Weighted clusters for a Kitaev–Γ-type model on the hyperoctagon lattice, K = (−1, −1), Γ = 1

Spins 1/2 with Pauli matrices σ = (X, Y, Z) sit on the infinite hyperoctagon lattice (the cubic three-coordinated net (10,3)-a). Its 3D cell has twelve sites (A1 to A3, B1 to B9), and B6(0,0,−1) is B6 shifted by (0,0,−1) cells. Each cell's 18 bonds form two symmetry classes:
class 1, K₁ = −1: x-bonds A1–B2, A2–B6(0,0,−1), A3–B4(0,1,1); y-bonds A1–B1, A2–B7, A3–B8; z-bonds A1–B5, A2–B3, A3–B9 (making three-arm stars)
class 2, K₂ = −1: x-bonds B1–B3, B5–B8(−1,0,0), B7–B9; y-bonds B2–B9(−1,−1,0), B3–B4, B5–B6; z-bonds B1–B4(−1,0,0), B2–B7(0,−1,0), B6–B8 (making chains)
H = Σ K σᵞᵢσᵞⱼ + Γ Σ (σᵅᵢσᵝⱼ + σᵝᵢσᵅⱼ) counts each bond once, with Γ = 1. Here γ is the bond's own axis, and α and β are the other two. Bound the ground-state energy per site, e.

Bounds are rounded outwards (lower ones down, upper ones up), and a tiny safety margin can shift even round values. Gaps and percentages come from the printed numbers.

Let k₁, k₂ be the means of ⟨σᵞσᵞ⟩ over each class and g₁, g₂ those of ⟨σᵅσᵝ + σᵝσᵅ⟩ over each class. Then e = −0.75 k₁ − 0.75 k₂ + 0.75 g₁ + 0.75 g₂. A symmetry that permutes the bonds' axes permutes X, Y and Z with them, by a rotation that includes time reversal if the permutation is odd. One bond is diagonal in Bell states, with levels 1, 1, −3, 1. Term by term, e ≥ −(3/2) × 3 = −4.5000.

Any state bounds e from above. These repeat a unit along the given cell vectors, perhaps with commuting or disjoint gates on top, so that interval arithmetic can evaluate them on the infinite lattice.
optimized unit | repeated by | e ≤
24 unentangled spins | (1,0,1) (1,0,−1) (0,1,0) | −1.4262
24 spins with 36 commuting gates exp(−iθSᶻSᶻ), one a bond, in local axes | (1,0,1) (1,0,−1) (0,1,0) | −1.9570
one 16-site and one 8-site cluster | (1,0,1) (1,0,−1) (0,1,0) | −1.8644
one 16-site and one 8-site cluster joined by four 4-site and two 3-site gates | (1,0,1) (1,0,−1) (0,1,0) | −2.0530

For Anderson's cluster bound, spread one cell's total couplings, −9 for k₁, −9 for k₂, 9 for g₁ and 9 for g₂, over the matching terms in a cluster, to make an operator W. Averaged over its symmetry copies, ⟨W⟩ = 12e in the ground state, so e ≥ λ/12 for its lowest eigenvalue λ. The weights can be tuned, and other terms added with weights that cancel over equivalent places, since neither changes that average. These are four of 28 clusters tried with tuned weights, each the best trade-off of bound and simplicity in its size range, except III, picked as a weaker contrast:
I, B1 with its three neighbours and two further sites: B1, A1, B3, B4(−1,0,0), B2, B5
II, A1 with its three neighbours and four further sites: A1, B2, B1, B5, B3, B8(−1,0,0), B6, B4(−1,0,0)
III, a class-2 bond with its four neighbours and two further sites: B1, B3, A1, A2, B4, B4(−1,0,0), B5, B7
IV, B1 with its three neighbours and six further sites: B1, A1, B3, B4(−1,0,0), A2, A3(−1,−1,−1), B2, B5, B4, B3(−1,0,0)

The table has certified lower bounds on e, with the number of free weights in brackets. The gap is from a row's best bound to the best trial state's energy, relative to that energy's magnitude, 2.0530.
cluster | sites | bonds by class | equal weights | tuned weights | added pair terms | gap | seconds
I | 6 | 3+2 | −2.6472 | −2.5001 (2) | −2.5001 (22) | 22% | 0.1
II | 8 | 3+4 | −2.5005 | −2.3981 (4) | −2.3389 (62) | 14% | 2
III | 8 | 4+3 | −2.8782 | −2.4895 (4) | −2.4542 (39) | 20% | 4
IV | 10 | 5+4 | −2.4189 | −2.3248 (6) | not run | 13% | 5
On IV, tuned weights close 26% of the gap from −2.4189.

Number the sites of IV from 1 to 10. Each row's terms share its weight evenly.
for | terms | equal weight | mean in a ground state of that W | tuned weight
k₁ | 1–2 | −1.8 | 0.364 | −3.7
k₁ | 2–7, 2–8 | −3.6 | 0.617 | −2.9
k₁ | 3–5, 4–6 | −3.6 | 0.502 | −2.4
k₂ | 1–3, 1–4 | −4.5 | 0.442 | −6.7
k₂ | 3–9, 4–10 | −4.5 | 0.667 | −2.3
g₁ | 1–2 | 1.8 | −0.773 | 3.7
g₁ | 2–7, 2–8 | 3.6 | −1.216 | 2.9
g₁ | 3–5, 4–6 | 3.6 | −1.048 | 2.4
g₂ | 1–3, 1–4 | 4.5 | −0.864 | 6.7
g₂ | 3–9, 4–10 | 4.5 | −1.316 | 2.3
Equal weights let g₂ be −1.316 on 3–9 but −0.864 on the equivalent 1–3. Tuning gives these two terms the weights 1.2 and 3.4, and both means become −1.020 in a mixture of the tuned W's lowest states. With these rounded weights, interval Cholesky factorization proves W ≥ −27.8968, so e ≥ −2.3248.

So −2.3248 ≤ e ≤ −2.0530, which is 0.6268 to 0.8986 below the unentangled state's −1.4262. Diagonalizing 12 sites with periods (1,0,0) (0,1,0) (0,0,1) gives an uncertified −2.0234, which the upper bound rules out for the infinite lattice.
uncertified mean | optimum of cluster IV | best trial state | difference × coefficient in e
k₁ | 0.5229 | 0.4909 | 0.0240
k₂ | 0.5102 | 0.4025 | 0.0808
g₁ | −1.0461 | −0.9269 | 0.0894
g₂ | −1.0204 | −0.9171 | 0.0775
The last column adds up to 0.2717, which differs from cluster IV's gap of 0.2718 owing to rounding.

Retuning cluster II, without added terms, at other values of Γ gives these bounds, beside its uncertified means:
Γ | e ≥ | k₁ | k₂ | g₁ | g₂
0.25 | −1.2171 | 0.54 | 0.57 | −0.99 | −1.04
0.5 | −1.6050 | 0.53 | 0.56 | −1.02 | −1.07
0.75 | −1.9997 | 0.52 | 0.56 | −1.03 | −1.09
1.25 | −2.7987 | 0.51 | 0.54 | −1.04 | −1.10
1.5 | −3.2009 | 0.51 | 0.54 | −1.04 | −1.11
2 | −4.0082 | 0.50 | 0.53 | −1.05 | −1.11
Used as a trial state at another Γ, the original ground state has energy e + (0.75 g₁ + 0.75 g₂)(Γ − 1), which can't be below that row's bound. Since e ≤ −2.0530, Γ = 2 gives 0.75 g₁ + 0.75 g₂ ≥ (−4.0082 + 2.0530)/1 ≥ −1.956 and Γ = 0.25 gives 0.75 g₁ + 0.75 g₂ ≤ (−1.2171 + 2.0530)/(−0.75) ≤ −1.114.